When does the finite-range well (1 − 3r)² first bind in the s wave? Pointwise and averaged bounds

Take H = −∇² − g v(r) (ħ = 1, mass ½) in the continuum in three dimensions, with v(r) = (1 − 3r)² for r < 1 and v = 0 beyond. Bound states with ℓ = 0 appear at g = g₁, g₂, …. Write the radial function at zero energy as f, and bound g₁ by iterating from f₀ = 1. Compare the start 1 − r/2, and the case of ℓ = 1.

Bounds are rounded outwards (lower ones down, upper ones up), and Temple's parameter ρ is rounded down. Errors and gaps come from the printed numbers.

Let h = Gf be the bounded solution of −h″ − 2h′/r = v f on r ≤ 1 with h′(1) = −h(1), which joins on to the radial function 1/r outside. G has a positive kernel and eigenvalues 1/gⱼ, so g₁ lies between the extremes of f/Gf for any positive f (Collatz–Wielandt). Put fₙ₊₁ = Gfₙ.

v f₀ = 1 − 6r + 9r²
f₁ = 3/4 − r²/6 + r³/2 − 9r⁴/20
f₀/f₁ has its minimum 1/(3/4) = 4/3 ≈ 1.3333 at r = 0, and has its maximum 1/(19/30) = 30/19 ≈ 1.5789 at r = 1.
v f₁ = 3/4 − 9r/2 + 79r²/12 + 3r³/2 − 99r⁴/20 + 36r⁵/5 − 81r⁶/20
f₂ = 1741/3360 − r²/8 + 3r³/8 − 79r⁴/240 − r⁵/20 + 33r⁶/280 − 9r⁷/70 + 9r⁸/160
f₁/f₂ has its minimum (3/4)/(1741/3360) = 2520/1741 ≈ 1.4474 at r = 0, and has its maximum (19/30)/(73/168) = 532/365 ≈ 1.4575 at r = 1.

G is symmetric, so aᵢ₊ⱼ = ∫₀¹ r² v fᵢ fⱼ dr depends only on i + j, and each aₖ/aₖ₊₁ is a Rayleigh quotient above g₁.
a₀ = 1/3 − 3/2 + 9/5 = 19/30 ≈ 0.6333333
a₁ = 1/4 − 9/8 + 79/60 + 1/4 − 99/140 + 9/10 − 9/20 = 73/168 ≈ 0.4345238, a₀/a₁ = 532/365 ≈ 1.457534
a₂ = 1076573/3603600 ≈ 0.2987493, a₁/a₂ = 1565850/1076573 ≈ 1.454476
a₃ ≈ 0.2054168, a₂/a₃ ≈ 1.454357
a₄ ≈ 0.1412428, a₃/a₄ ≈ 1.454352

Temple's inequality needs a number ρ ≤ g₂. Here Tr G = ∫₀¹ r v dr = 3/4 = 0.75, so g₁ ≤ a₁/a₂ ≤ 1.455 gives g₂ ≥ 1/(3/4 − 1/1.455) ≥ 15.9. With ρ = 15.9, g₁ ≥ (ρaₖ₊₁ − aₖ)/(ρaₖ₊₂ − aₖ₊₁) if the numerator is positive, and k = 0 gives about 6.27560/4.31559. The row for fₙ gives the extremes of fₙ₋₁/fₙ, and then Temple's lower and Rayleigh's upper bound from the unrounded moments up to a₂ₙ, each pair with its relative gap.

iterate | least ratio | greatest | gap/g₁ | Temple | Rayleigh | gap/g₁
f₁ | 1.33 | 1.58 | 17% | 1.45416 | 1.45448 | 0.022%
f₂ | 1.4474 | 1.4576 | 0.70% | 1.45435152 | 1.45435204 | 0.000036%

A validated node count gives 1.454351807 < g₁ < 1.454351808, and g₂ ≈ 33.69. Measured from the middle of that interval, the last step divided the least ratio's error by 18 and Rayleigh's by 550.

Starting instead from f₀ = 1 − r/2:
v f₀ = 1 − 13r/2 + 12r² − 9r³/2
f₁ = 13/30 − r²/6 + 13r³/24 − 3r⁴/5 + 3r⁵/20
f₀/f₁ has its minimum (1/2)/(43/120) = 60/43 ≈ 1.3953 at r = 1, and has its maximum 1/(13/30) = 30/13 ≈ 2.3077 at r = 0. Indeed f₀ − (60/43)f₁ = (1 − r)²(34 + 25r + 36r² − 18r³)/86 ≥ 0.
v f₁ = 13/30 − 13r/5 + 56r²/15 + 37r³/24 − 107r⁴/20 + 69r⁵/8 − 63r⁶/10 + 27r⁷/20
f₂ = 33/112 − 13r²/180 + 13r³/60 − 14r⁴/75 − 37r⁵/720 + 107r⁶/840 − 69r⁷/448 + 7r⁸/80 − 3r⁹/200
f₁/f₂ has its minimum (43/120)/(24887/100800) = 36120/24887 ≈ 1.4514 at r = 1, and has its maximum (13/30)/(33/112) = 728/495 ≈ 1.4707 at r = 0.
a₀ = 1/3 − 7/4 + 61/20 − 7/4 + 9/28 = 43/210 ≈ 0.2047619
a₁ = 38903/277200 ≈ 0.1403427, a₀/a₁ = 56760/38903 ≈ 1.459013
a₂ ≈ 0.09648677, a₁/a₂ = 91033020/62585953 ≈ 1.454528
So a₁/a₂ gives g₁ ≤ 1.45453, an error of 0.012% instead of 0.0088%, and f₁/f₂ lies between 1.4513 and 1.471, a gap of 1.4% instead of 0.70%.

For ℓ = 1, the radial function is r f, −h″ − 4h′/r = v f with h′(1) = −3h(1), and aᵢ₊ⱼ = ∫₀¹ r⁴ v fᵢ fⱼ dr. From f₀ = 1:
v f₀ = 1 − 6r + 9r²
f₁ = 1/4 − r²/10 + r³/3 − 9r⁴/28
f₀/f₁ has its minimum 1/(1/4) = 4 at r = 0, and has its maximum 1/(17/105) = 105/17 ≈ 6.1765 at r = 1.
v f₁ = 1/4 − 3r/2 + 43r²/20 + 14r³/15 − 451r⁴/140 + 69r⁵/14 − 81r⁶/28
f₂ = 18197/352800 − r²/40 + r³/12 − 43r⁴/560 − 7r⁵/300 + 451r⁶/7560 − 69r⁷/980 + 81r⁸/2464
f₁/f₂ has its minimum (1/4)/(18197/352800) = 88200/18197 ≈ 4.8470 at r = 0, and has its maximum (17/105)/(1327/41580) = 6732/1327 ≈ 5.0731 at r = 1.
a₀ = 1/5 − 1 + 9/7 = 17/35 ≈ 0.4857143
a₁ = 1/20 − 1/4 + 43/140 + 7/60 − 451/1260 + 69/140 − 81/308 = 1327/13860 ≈ 0.09574315, a₀/a₁ = 6732/1327 ≈ 5.073097
a₂ = 2814523/147147000 ≈ 0.01912729, a₁/a₂ = 42264950/8443569 ≈ 5.005579
a₃ ≈ 0.0038263762, a₂/a₃ ≈ 4.998800
a₄ ≈ 0.00076557368, a₃/a₄ ≈ 4.998051
Tr G = 1/4 = 0.25 and g₁ ≤ a₁/a₂ ≤ 5.006 allow ρ = 19.9. Temple's quotient at f₂ is about 0.05701760/0.01140854, so the moments give 4.99779 ≤ g₁ ≤ 4.998051, while f₁/f₂ lies between 4.84 and 5.074. These gaps are 0.0052% and 4.7% of the node count's g₁ ≈ 4.998.